The 4dδ level of BH⁵⁺ at R = 5 bohr

An electron in ℝ³ has H = −½Δ − 5/r_A − 1/r_B in atomic units, with A and B fixed 5 apart. In ξ = (r_A+r_B)/5 and η = (r_B−r_A)/5, 4dδ has axial angular momentum m = 2, one node in ξ and no node in η. We enclose the 4dδ eigenvalue E.

Bounds are rounded outwards (lower ones down, upper ones up). Gaps and percentages come from the printed numbers, unless stated otherwise.

At R = 0 the level is the 4d state of charge 6, at −9/8. At large R, 4dδ becomes A's n = 4 parabolic state with n₁ = 1, n₂ = 0, at −25/32.

With E = −(2/25)p², 2r_Ar_B(H−E) splits into
X = −∂(ξ²−1)∂ + 4/(ξ²−1) + p²(ξ²−1) − 30ξ on ξ > 1 and Y = −∂(1−η²)∂ + 4/(1−η²) + p²(1−η²) − 20η on |η| < 1.
Let α be X's second eigenvalue, and β Y's lowest. Both grow with p, and they cancel at the p of 4dδ. So any p and λ with α ≥ λ ≥ −β prove E ≥ −(2/25)p², and the reverse inequalities prove the reverse.

For a lower bound take p = 3.42 and λ = −6.2, and put ν = 30/2p = 250/57 and x = 6.84(ξ−1). Expand in Laguerre functions, f = x e^(−x/2) Σ cₖLₖ⁽²⁾(x), whose squared norms go as the binomials C(k+2,2). X is the diagonal 13.68(k+3/2) − ν(ν−1) − 30, plus D†D with D = x d/dx + x/2 − 193/57, minus 13.68/(x+13.68). D†D is a sum of squares that link neighbouring k. The last term is −1 plus more squares, since f²x/(x+13.68) is the minimum of (f−d)² + xd²/13.68 over a second series d with coefficients dₖ. Dropping the squares that reach k ≥ 3 can only lower X + 6.2. It leaves a diagonal tail ≥ 21.9 and this form, exact in the proof and rounded here:
−19.13c₀² − 16.35c₁² + 49.38c₂² + (2.386c₀ + 3c₁)² + 3(1.386c₁ + 4c₂)² + (c₀ − d₀)² + 3(c₁ − d₁)² + 6(c₂ − d₂)² + 0.2193(d₀ − d₁)² + 0.8772(d₁ − d₂)².
Gaussian elimination, here and below on the exact form, gives the pivots 1.22 (d₀), −13.3 (c₀), 4.06 (d₁), 2.91 (c₁), 6.53 (d₂), 7.66 (c₂). Each negative one counts an eigenvalue under λ, and with one negative pivot, α ≥ −6.2.

On series Σ (2l+1)uₗPₗ⁽²⁾(η) of associated Legendre functions, Y − 6.2 has the form Σ C(l+2,4)[(2l+1)(l²+l−26.2)uₗ² + 20(l+3)(uₗ−uₗ₊₁)² + 11.6964(l+3)(l+4)(uₗ−uₗ₊₂)²/(2l+3)]. Dropping the squares that reach l ≥ 8 leaves a tail ≥ 45.8 and this symmetric 6×6 band matrix:
l | diagonal | to l+1 | to l+2 | pivot
2 | 49.13 | −100 | −50.13 | 49.1
3 | 475.9 | −600 | −272.9 | 272
4 | 2806 | −2100 | −893.2 | 946
5 | 11703 | −5600 | −2267 | 3118
6 | 33471 | −12600 | – | 10812
7 | 71189 | – | – | 37553
With no negative pivot, β ≥ 6.2 and E ≥ −(2/25)(3.42)² ≥ −0.936.

For an upper bound keep every square, but set the coefficients with k ≥ 3 or l ≥ 8 to zero, which can only raise α and β. At p = 3.4, λ = −6.4 and ν = 75/17, X + 6.4 gives
−19.25c₀² − 16.96c₁² + 47.69c₂² + (2.412c₀ + 3c₁)² + 3(1.412c₁ + 4c₂)² + 6(0.4118c₂)² + (c₀ − d₀)² + 3(c₁ − d₁)² + 6(c₂ − d₂)² + 0.2206(d₀ − d₁)² + 0.8824(d₁ − d₂)² + 2.206d₂²,
with pivots 1.22 (d₀), −13.3 (c₀), 4.07 (d₁), 2.61 (c₁), 8.72 (d₂), −7.51 (c₂), so α < −6.4. Y − 6.4 gives Σ C(l+2,4)[(2l+1)(l²+l−26.4)uₗ² + 20(l+3)(uₗ−uₗ₊₁)² + 11.56(l+3)(l+4)(uₗ−uₗ₊₂)²/(2l+3)], which is about −16418 at (u₂, u₃, u₄, u₅, u₆, u₇) = (100, 42, 14, 4, 1, 0). So β < 6.4 and E < −0.924.

Keeping N Laguerre and L Legendre terms, and tuning p, gives these bounds on E. The spreads are the distances between the two bounds on α, and on β, at the true p.
N | L | α spread | β spread | lower | upper | gap/(−E) | time
0 | 0 | – | – | −2.07 | none | – | 6 ms
3 | 2 | 0.009 | 19 | −1.58 | −0.83 | 81% | 10 ms
3 | 4 | 0.009 | 4 | −1.05 | −0.92 | 14% | 8 ms
3 | 6 | 0.009 | 0.06 | −0.9320 | −0.9301 | 0.20% | 8 ms
4 | 8 | 3×10⁻⁵ | 0.0003 | −0.9303658 | −0.9303578 | 0.00086% | 8 ms
5 | 10 | 5×10⁻⁷ | 5×10⁻⁷ | −0.930358419 | −0.930358391 | 3.0×10⁻⁶% | 8 ms
The first row, with no squares, solves 10p + 15/p − 225/p² = 45. With long cuts but one whole group of squares omitted, the bound is −1.23 without 20(1−η) (32% too low), −1.20 without p²(1−η²) (29% too low), −1.07 without D†D (15% too low) and −0.9370 without the differences of the dₖ (0.71% too low).

Uncertified, the eigenfunctions of X and Y for 4dδ have ⟨ξ⟩ = 1.758, ⟨ξ²⟩ = 3.416, ⟨η⟩ = 0.630 and ⟨η²⟩ = 0.440. So ⟨1/r_A⟩ = (2/5)(1.758 + 0.630)/(3.416 − 0.440) = 0.321, ⟨1/r_B⟩ = (2/5)(1.758 − 0.630)/(3.416 − 0.440) = 0.152. Their unrounded values give ⟨−½Δ⟩ = 0.826 and, by the virial theorem, dE/dR = 0.021.

Going through the united atom's n = 4 shell, cuts that reach a gap of 0.01% before rounding give:
level | ξ, η nodes | p | N | L | E
4sσ | 3, 0 | 3.4 | 5 | 8 | [−0.89829, −0.89819]
4pσ | 2, 1 | 3.4 | 5 | 10 | [−0.93079, −0.93077]
4pπ | 2, 0 | 3.4 | 4 | 8 | [−0.91211, −0.91208]
4dσ | 1, 2 | 3.5 | 4 | 10 | [−1.0062, −1.0060]
4dπ | 1, 1 | 3.5 | 4 | 9 | [−0.95753, −0.95749]
4dδ | 1, 0 | 3.4 | 4 | 8 | [−0.93037, −0.93035]
4fσ | 0, 3 | 4.2 | 3 | 11 | [−1.4403, −1.4401]
4fπ | 0, 2 | 3.7 | 3 | 10 | [−1.0780, −1.0779]
4fδ | 0, 1 | 3.5 | 3 | 9 | [−0.99316, −0.99314]
4fφ | 0, 0 | 3.5 | 3 | 7 | [−0.95398, −0.95393]
This proves 4fσ < 4fπ < 4dσ < 4fδ < 4dπ < 4fφ < 4pσ < 4dδ < 4pπ < 4sσ.